Density-matrix bounds for HBAs as the B–As bond stretches, (7e, 7o)

The model geometry is linear, with these bond lengths in Å: B–As 1.83; B–H 1.20. From there B–As is set to r = 1.6, 1.83, 2.2, 2.7, 3.1, 3.7 and 4.6 Å, the pieces moving rigidly. At each point H is the Coulomb Hamiltonian of 7 electrons in the 7 natural orbitals of a ²B₁ CASSCF/cc-pVDZ solution, with 16 inner orbitals (9 a₁, 1 a₂, 3 b₁, 3 b₂) kept full. This finite model is defined by its integrals in double precision, and its lower bounds say nothing about the continuum.

Orbitals at 1.83 Å (C2v labels; main atomic weights):
1 (a₁): mainly s (σ); As 4s 74%, B 2p 14%
2 (a₁): σ(B–As); As 4p 59%, B 2s 17%
3 (b₂): π(B–As); As 4p 64%, B 2p 35%
4 (b₁): π(B–As); As 4p 72%, B 2p 27%
5 (b₂): π*(B–As); B 2p 61%, As 4p 35%
6 (b₁): π*(B–As); B 2p 59%, As 4p 25%, non-valence 16%
7 (a₁): σ*(B–As); As 4p 38%, B 2s 29%

E(r) is H's lowest doublet eigenvalue, in millihartree (mEh) from −2259.370 hartree. The correlation energy will mean its depth below Φ, the high-spin determinant of these orbitals with most weight in that state. How do the lower bounds hold up along this path, and what do they prove about its shape?

Energy bounds are rounded outwards (lower ones down, upper ones up). The gaps and percentages that follow come from the printed numbers.

⟨H⟩ is linear in the one- and two-electron density matrices (the moments), so its minimum under conditions that every state obeys is a lower bound, here certified in interval arithmetic. The minimizing moments are called the optimum. With annihilators a, occupations n = a†a and their total N, ⟨B†B⟩ ≥ 0 for any linear combination B of monomials aa (D), a†a† (Q) or a†a (G). For aaa (T1) or a†aa (T2), the three-electron terms cancel in ⟨B†B + BB†⟩ ≥ 0. With S_z = S = 1/2, the sum rules are ⟨X(N↑ − 4)⟩ = ⟨X(N↓ − 3)⟩ = ⟨XS₊⟩ = 0 for X = 1 or a†a.

Full CI gives the trial state Ψ (²B₁), which is numerically exact, so the gaps below are the lower bounds' own slack.
r | natural occupations | weight of Φ | correlation energy | E ≤
1.6 Å | 1.99 1.96 1.95 0.99 0.05 0.03 0.02 | 0.95 | 59.1 | −21.524
1.83 Å | 1.99 1.96 1.93 0.99 0.07 0.03 0.03 | 0.93 | 66.9 | −67.205
2.2 Å | 1.99 1.93 1.87 0.98 0.14 0.06 0.04 | 0.88 | 82.5 | −32.600
2.7 Å | 1.99 1.82 1.57 1.00 0.43 0.18 0.01 | 0.65 | 124 | 36.632
3.1 Å | 1.99 1.60 1.30 1.00 0.70 0.41 0.01 | 0.41 | 184 | 65.961
3.7 Å | 1.99 1.28 1.09 1.00 0.91 0.72 0.01 | 0.22 | 278 | 79.877
4.6 Å | 1.99 1.08 1.02 1.00 0.98 0.92 0.01 | 0.14 | 360 | 82.894
At 3.1 Å, 3.7 Å and 4.6 Å, Φ is a poor reference. It may lie well above the Hartree–Fock determinant, which would make the relative gaps there look smaller.

Lower bounds, with each gap as a share of the correlation energy:
r | DQ | DQG | DQG+T1 | DQG+T1+T2
1.6 Å | −330 (522%) | −35.01 (23%) | −26.57 (8.5%) | −21.896 (0.63%)
1.83 Å | −415 (520%) | −80.88 (20%) | −72.76 (8.3%) | −67.714 (0.76%)
2.2 Å | −471 (531%) | −46.69 (17%) | −39.27 (8.1%) | −33.527 (1.1%)
2.7 Å | −312 (281%) | 21.16 (12%) | 30.95 (4.6%) | 35.606 (0.83%)
3.1 Å | −339 (220%) | 52.67 (7.2%) | 62.05 (2.1%) | 65.305 (0.36%)
3.7 Å | −384 (167%) | 70.81 (3.3%) | 77.59 (0.82%) | 79.714 (0.059%)
4.6 Å | −430 (142%) | 76.11 (1.9%) | 80.34 (0.71%) | 82.829 (0.018%)
mean seconds | 0.08 | 0.2 | 0.3 | 2.2

Next is the DQG optimum, uncertified. An eigenvalue is the least value of a condition's mean square over B with coefficients of norm 1 (– if above −10⁻⁵). At 1.6 Å, 1.83 Å and 2.2 Å another doublet is so close that the optimum may resemble a mixture of states.
r | DQG gap | largest difference from Ψ's occupations | T1 eigenvalue | T2 eigenvalue | gap closed by T1
1.6 Å | 13.486 | 0.29 | −0.012 | −0.020 | 63%
1.83 Å | 13.675 | 0.25 | −0.015 | −0.021 | 59%
2.2 Å | 14.09 | 0.16 | −0.021 | −0.024 | 53%
2.7 Å | 15.472 | 0.033 | −0.029 | −0.037 | 63%
3.1 Å | 13.291 | 0.088 | −0.042 | −0.052 | 71%
3.7 Å | 9.067 | 0.11 | −0.038 | −0.059 | 75%
4.6 Å | 6.784 | 0.085 | −0.035 | −0.056 | 62%

At 1.83 Å, Ψ has the leading weights |2221000⟩ 0.930, |2201200⟩ 0.020, |2210110⟩ 0.011 (digits are occupations of that point's natural orbitals, in order). The DQG optimum violates T1, for example on orbitals 3 [π(B–As)] and 5 [π*(B–As)]. For B = a₅↑a₃↓a₃↑ (braces are anticommutators), {B†, B} = n₃↑n₃↓n₅↑ + (1−n₃↑)(1−n₃↓)(1−n₅↑) = 1 − n₃↑ − n₃↓ − n₅↑ + n₃↑n₃↓ + n₃↑n₅↑ + n₃↓n₅↑ has the mean 0.003 in Ψ, but −0.008 in that optimum. Alone, this inequality gives E ≥ −80.84, closing 0.3% of the gap.

That optimum also violates T2, for example on orbitals 3, 4 [π(B–As)] and 5 [π*(B–As)]. For B = a†₄↓a₅↑a₃↑, {B†, B} = n₃↑(1−n₄↓)n₅↑ + (1−n₃↑)n₄↓(1−n₅↑) = n₄↓ − n₃↑n₄↓ + n₃↑n₅↑ − n₄↓n₅↑ has the mean 0.004 in Ψ, but −0.009 in that optimum. Alone, this inequality gives E ≥ −80.85, closing 0.2% of the gap.

At 2.7 Å, where the DQG gap is largest in mEh, Ψ has the leading weights |2221000⟩ 0.654, |2201200⟩ 0.107, |2211100⟩ 0.096. The DQG optimum violates T2, for example on orbitals 2 [σ(B–As)], 4 [As 4pπ] and 6 [σ*(B–As)]. Take B₁ = a†₄↓a₆↓a₆↑ and B₂ = a†₄↑a₆↑a₂↑.
rounded mean of | Ψ | DQG
{B₁†, B₁} = (1−n₄↓)n₆↑n₆↓ + n₄↓(1−n₆↑)(1−n₆↓) = n₄↓ − n₄↓n₆↑ − n₄↓n₆↓ + n₆↑n₆↓ | 0.111 | 0.138
{B₂†, B₂} = n₂↑(1−n₄↑)n₆↑ + (1−n₂↑)n₄↑(1−n₆↑) | 0.035 | 0.003
{B₁†, B₂} = −[n₆↑ + (1−n₆↑)]a†₄↑a†₆↓a₄↓a₂↑ = −a†₄↑a†₆↓a₄↓a₂↑ | 0.055 | 0.053
In the last column the cross term's size exceeds the Cauchy–Schwarz limit √(0.138×0.003) = 0.020. For B = B₁ − 2B₂, ⟨B†B + BB†⟩ = 0.138 + 4×0.003 − 4×0.053 = −0.062, against 0.031 in Ψ. Alone, this 2×2 block gives E ≥ 21.38, closing 1.4% of the gap.

That optimum also violates T1, for example on orbitals 2 [σ(B–As)], 4 [As 4pπ] and 6 [σ*(B–As)]. Take B₁ = a₆↓a₆↑a₄↑ and B₂ = a₆↑a₄↓a₂↑.
rounded mean of | Ψ | DQG
{B₁†, B₁} = n₄↑n₆↑n₆↓ + (1−n₄↑)(1−n₆↑)(1−n₆↓) = 1 − n₄↑ − n₆↑ − n₆↓ + n₄↑n₆↑ + n₄↑n₆↓ + n₆↑n₆↓ | 0.108 | 0.096
{B₂†, B₂} = n₂↑n₄↓n₆↑ + (1−n₂↑)(1−n₄↓)(1−n₆↑) | 0.032 | 0.009
{B₁†, B₂} = −[n₆↑ + (1−n₆↑)]a†₄↑a†₆↓a₄↓a₂↑ = −a†₄↑a†₆↓a₄↓a₂↑ | 0.055 | 0.053
In the last column the cross term's size exceeds the Cauchy–Schwarz limit √(0.096×0.009) = 0.029. For B = B₁ − 2B₂, ⟨B†B + BB†⟩ = 0.096 + 4×0.009 − 4×0.053 = −0.080, against 0.016 in Ψ. Alone, this 2×2 block gives E ≥ 21.31, closing 1.0% of the gap.

At 4.6 Å, Ψ has the leading weights |2111110⟩ 0.163, |2221000⟩ 0.145, |2201200⟩ 0.136. The DQG optimum violates T1, for example on orbitals 2 [σ(B–As)] and 6 [σ*(B–As)]. Take B₁ = a₆↑a₂↓a₂↑ and B₂ = a₆↓a₆↑a₂↑.
rounded mean of | Ψ | DQG
{B₁†, B₁} = n₂↑n₂↓n₆↑ + (1−n₂↑)(1−n₂↓)(1−n₆↑) = 1 − n₂↑ − n₂↓ − n₆↑ + n₂↑n₂↓ + n₂↑n₆↑ + n₂↓n₆↑ | 0.002 | 0.031
{B₂†, B₂} = n₂↑n₆↑n₆↓ + (1−n₂↑)(1−n₆↑)(1−n₆↓) | 0.002 | 0.010
{B₁†, B₂} = −[n₂↑n₆↑ − (1−n₂↑)(1−n₆↑)]a†₂↓a₆↓ = (1 − n₂↑ − n₆↑)a†₂↓a₆↓ | −0.002 | 0.037
In the last column the cross term's size exceeds the Cauchy–Schwarz limit √(0.031×0.010) = 0.018. For B = B₁ − B₂, ⟨B†B + BB†⟩ = 0.031 + 0.010 − 2×0.037 = −0.033, against 0.008 in Ψ. Alone, this 2×2 block, the better of two tried, gives E ≥ 76.13, closing 0.3% of the gap.

One point's lower bound and another's upper bound enclose E(4.6 Å) − E(1.83 Å), which the trial energies put at 150.099.
conditions | at least | at most | width over that
DQG | 76.11 − (−67.205) = 143.315 | 82.894 − (−80.88) = 163.774 | 14%
DQG+T1 | 80.34 − (−67.205) = 147.545 | 82.894 − (−72.76) = 155.654 | 5.4%
DQG+T1+T2 | 82.829 − (−67.205) = 150.034 | 82.894 − (−67.714) = 150.608 | 0.38%
DQG proves that 1.83 Å is the lowest of these points in this orbital space, whereas DQ cannot rule out 1.6 Å, 2.2 Å, 2.7 Å, 3.1 Å, 3.7 Å or 4.6 Å.